A one-dimensional cluster A₂B₂ with contact forces

The real line holds two bosons A of mass 1 and two bosons B of mass 1. H = Σpᵢ²/2mᵢ + Σgᵢⱼδ(xᵢ − xⱼ) over six pairs (ħ = 1), where g(AA) = 0, g(AB) = −2 and g(BB) = 1. Is A₂B₂ stable, and where is the bottom E of its spectrum?

Decimal bounds, including those on the margin of stability, are rounded outwards (lower ones down, upper ones up). Percentages come from the printed bounds.

A pair of reduced mass μ has the cusp exp(−κ|x|), with κ = −μg: κ(AA) = 0 × 1/2 = 0, κ(AB) = 2 × 1/2 = 1 and κ(BB) = −1 × 1/2 = −1/2. So AB is bound at −½ × 1 × 2 = −1.

Hall–Post: the internal kinetic energy is the sum of the pairs' relative ones with weights (mᵢ + mⱼ)/4, and each weight divides that pair's energy. Dropping the BB repulsion leaves E ≥ −4 × 1/(1/2) = −8.

Barta: E is at least the least Hψ/ψ of any positive ψ. The product ψ of the six cusps cancels every δ, and decays in each gap at the rate a = Σκ of the pairs spanning it. With vᵢ = −∂ᵢ ln ψ/mᵢ, the four orderings up to reflection have
ordering | a | v | Hψ/ψ = −Σ½mv² | probability
AABB | 2, 4, 3/2 | −2, −2, 5/2, 3/2 | −2 − 2 − 25/8 − 9/8 = −33/4 | 9/58
ABAB | 2, 3/2, 3/2 | −2, 1/2, 0, 3/2 | −2 − 1/8 − 9/8 = −13/4 | 12/29
ABBA | 2, 3/2, 2 | −2, 1/2, −1/2, 2 | −2 − 1/8 − 1/8 − 2 = −17/4 | 9/58
BAAB | 3/2, 3/2, 3/2 | −3/2, 0, 0, 3/2 | −9/8 − 9/8 = −9/4 | 8/29
The least value, in AABB, proves E ≥ −33/4 = −8.2500. The probabilities go as 1/Πa, halved for ABBA and BAAB with no separate mirror image, and averaging gives E ≤ −453/116 ≤ −3.9051.

The v need not be a gradient. Squaring ∂ᵢ + mᵢvᵢ proves E ≥ −max Σ½mv² whenever the separation speeds of two neighbours, before and after their exchange, add up to at least −2g: 0 for AA, 4 for AB and −2 for BB. The optimum rounds to this, with v reversed and negated in mirror images.
ordering | v | Σ½mv²
AABB | −1.42, −1.42, 1.92, 0.92 | 4.2828
ABAB | −2.15, −0.22, 0.44, 1.93 | 4.2947
ABBA | −2.01, 0.5, −0.5, 2.01 | 4.2901
BAAB | −2.07, 0, 0, 2.07 | 4.2849
In ABAB, for instance, AB has 1.93 + 2.07 = 4 with BAAB, BA has 0.66 + 3.34 = 4 with AABB and AB has 1.49 + 2.51 = 4 with ABBA. Hence E ≥ −4.2947.

For an upper bound, let the rate in a gap depend freely on the two groups that it separates: a = 2 for A–AB₂, 1.7 for B–A₂B, 3.6 for A₂–B₂ and 1.9 for AB–AB.
ordering | probability | v | Σ½mv² | contacts Σga
AABB | 0.2077 | −2, −1.6, 1.9, 1.7 | 6.530 | −7.2 + 1.7 = −5.5
ABAB | 0.3935 | −2, 0.1, 0.2, 1.7 | 3.470 | −4 − 3.8 − 3.4 = −11.2
ABBA | 0.1673 | −2, 0.1, −0.1, 2 | 4.010 | −4 + 1.9 − 4 = −6.1
BAAB | 0.2315 | −1.7, −0.2, 0.2, 1.7 | 2.930 | −3.4 − 3.4 = −6.8
The unrounded entries give E ≤ −4.0736, and sums of 3, 8 and 24 such functions, with identical particles told apart and then symmetrized, give −4.1081, −4.1377 and −4.1497 (0.69 s).

Against E ≤ −4.1497, relative gaps are 93% for Hall–Post, 99% for Barta and 3.3% for the unrounded v, whose bound is −4.2887 (10 ms). Dropping the BB repulsion lowers that to −4.979. Uncertified, the optimum's multipliers (and the trial state) give probability 0.353 (0.398) to ABAB, 0.294 (0.238) to AABB and 0.183 (0.203) to BAAB, the trial state's three likeliest orderings, while ⟨δ⟩ is 0.80 (0.83) for AA, 1.14 (1.12) for AB and 0.53 (0.64) for BB.

The same bound on the fragments gives thresholds of at least −2.1436 for B + A₂B, −2 for AB + AB, at least −1.8019 for A + AB₂ and 0 for A₂ + B₂. So A₂B₂ is stable, by at least 2.0061, or about 48% of |E|.